Bounds on the magnetization curve of the spin-1 Heisenberg antiferromagnet on the kagome lattice with fully connected hexagons, J = (2/3, 1, 3/4)

Spins 1 sit on the infinite kagome lattice with fully connected hexagons. Its 2D cell has three sites (A1 to A3), and A2(0,−1) is A2 shifted by (0,−1) cells. Each cell's 15 bonds form three symmetry classes:
class 1, J₁ = 2/3: A1–A2, A1–A2(0,−1), A1–A3, A1–A3(1,−1), A2–A3, A2–A3(1,0) (making a connected net)
class 2, J₂ = 1: A1–A2(−1,0), A1–A2(1,−1), A1–A3(1,0), A1–A3(0,−1), A2–A3(0,1), A2–A3(1,−1) (second neighbours, making separate nets)
class 3, J₃ = 3/4: A1–A1(1,0), A2–A2(1,−1), A3–A3(0,1) (diameters of the hexagons, making chains)
H = Σ J Sᵢ·Sⱼ − h Σ Sᶻᵢ counts each bond once, with ħ = 1. Bound the ground-state energy per site e at every h ≥ 0, and the field h* at which all spins become polarized.

Decimal bounds and ranges are rounded outwards (lower ends down, upper ends up). Gaps and the trial energy's size come from the rounded bounds.

Let c₁, c₂, c₃ be the mean of ⟨S·S⟩ over each class, and m that of ⟨Sᶻ⟩. Then e = (4/3)c₁ + 2c₂ + (3/4)c₃ − hm. A piece with total spin T has Tᶻ ≤ T, so any rising line under its levels, plotted against T, is an operator inequality in Tᶻ. Averaged over the piece's symmetry copies, it holds for these means in any state. S₁, S₂, … are a piece's spins as listed, and a sum of spins shares its letter with its quantum number.

The bond A1–A2 has levels −2, −1, 1 at T = 0, 1, 2, so c₁ ≥ max[−2, 2m − 2, 4m − 3].
The bond A1–A2(−1,0) likewise gives c₂ ≥ max[−2, 2m − 2, 4m − 3].
The bond A1–A1(1,0) likewise gives c₃ ≥ max[−2, 2m − 2, 4m − 3].
(a) On the 6-site simplex {A1, A3, A1(−1,0), A2(−1,0), A2(0,−1), A3(0,−1)}, T = S₁+…+S₆ gives (the sum of all pairs' products among S₁, S₂, S₃, S₄, S₅, S₆) = (1/2)T(T+1) − 6. Its lowest level for each T is −6, −5, −3, 0, 4, 9, 15 at T = 0, 1, 2, 3, 4, 5, 6, and Tᶻ averages to 6m. So
  6c₁ + 6c₂ + 3c₃ ≥ max[−6, 6m − 6, 12m − 7, 18m − 9, 24m − 12, 30m − 16, 36m − 21].
(b) On the triangle {A1, A2(−1,0), A3(0,−1)}, T = S₁+S₂+S₃ gives S₁·S₂ + S₁·S₃ + S₂·S₃ = (1/2)T(T+1) − 3. Its lowest level for each T is −3, −2, 0, 3 at T = 0, 1, 2, 3, and Tᶻ averages to 3m. So
  3c₂ ≥ max[−3, 3m − 3, 6m − 4, 9m − 6].

Minimizing e under these, with c₁ ≤ 1, c₂ ≤ 1, c₃ ≤ 1 and |m| ≤ 1, gives a broken line:
h | optimal c₁, c₂, c₃ | optimal m | e ≥
0 to 13/6 | 1, −1, −2 | 0 | −13/6
13/6 to 7/2 | 5/6, −5/6, −5/3 | 1/6 | −65/36 − (1/6)h
7/2 to 11/2 | 5/6, −2/3, −4/3 | 1/3 | −11/9 − (1/3)h
11/2 to 7 | 5/6, −1/3, −1 | 1/2 | −11/36 − (1/2)h
7 to 9 | 5/6, 0, −1/3 | 2/3 | 31/36 − (2/3)h
9 to 31/3 | 5/6, 1/2, 1/3 | 5/6 | 85/36 − (5/6)h
above 31/3 | 1, 1, 1 | 1 | 49/12 − h
As e is concave in h, and its slope is at least −1, only the corners need proof, each by a positive combination of the inequalities. For example:
  h = 0: e = (1/6)(−c₁) + (3/4)(2c₁ + 2c₂ + c₃) + (1/2)c₂ ≥ −1/6 − 3/2 − 1/2 = −13/6
  h = 11/2: e = (1/12)(c₃ − 2m) + (2/3)(2c₁ + 2c₂ + c₃ − 6m) + (2/3)(c₂ − 2m) ≥ −1/6 − 2 − 8/9 = −55/18
  h = 31/3: e = (1/12)(c₃ − 4m) + (2/3)(2c₁ + 2c₂ + c₃ − 12m) + (2/3)(c₂ − 3m) ≥ −1/4 − 14/3 − 4/3 = −25/4

Trial states give upper bounds. In the cone state the spins have azimuth 0° at A1, 0° at A2, 0° at A3, advancing by 120° and 240° per cell along the axes, and one polar angle θ. So e ≤ −(25/24) sin²θ + (49/12) cos²θ − h cos θ, which is least at cos θ = (4/41)h, up to 1.
State 1 has all spins up: c₁ = 1, c₂ = 1, c₃ = 1 and m = 1, so e ≤ 49/12 − h.

The pieces are added one at a time below. Gaps are relative to 1.041, the size of the trial energy at h = 0. The last column is what the inequalities allow once e is at most the trial energy, before that is rounded.
h | e ≥ from bonds | with (a) | with (b) | e ≤ | gap | m over its saturated value
0 | −8.167 | −2.667 | −2.167 | −1.041 (cone) | 108% | ≤ 0.37
2 | −8.167 | −2.667 | −2.167 | −1.236 (cone) | 89% | ≤ 0.52
4 | −8.167 | −2.917 | −2.556 | −1.822 (cone) | 71% | ≤ 0.67
6 | −8.167 | −3.667 | −3.306 | −2.797 (cone) | 49% | 0.16 to 0.79
8 | −8.167 | −4.667 | −4.473 | −4.163 (cone) | 30% | 0.44 to 0.90
10 | −9.084 | −6.084 | −5.973 | −5.919 (cone) | 5.2% | 0.78 to 1.00

Above h = 31/3 the lower bound equals the polarized state's energy, so h* ≤ 31/3 < 10.334. The cone is lower than that state up to h = 41/4. Small tilts εu, with u = 1, 1, 0 on A1, A2, A3 and reversed with each step along the first axis, do better. As Σ(uᵢ − uⱼ)² is 4, 12 and 8 by class, they change a cell's energy by ε²/2 times hΣSᵢuᵢ² − ΣJSᵢSⱼ(uᵢ − uⱼ)² = 2h − 62/3, which is negative for h < 31/3. So h* = 31/3 exactly.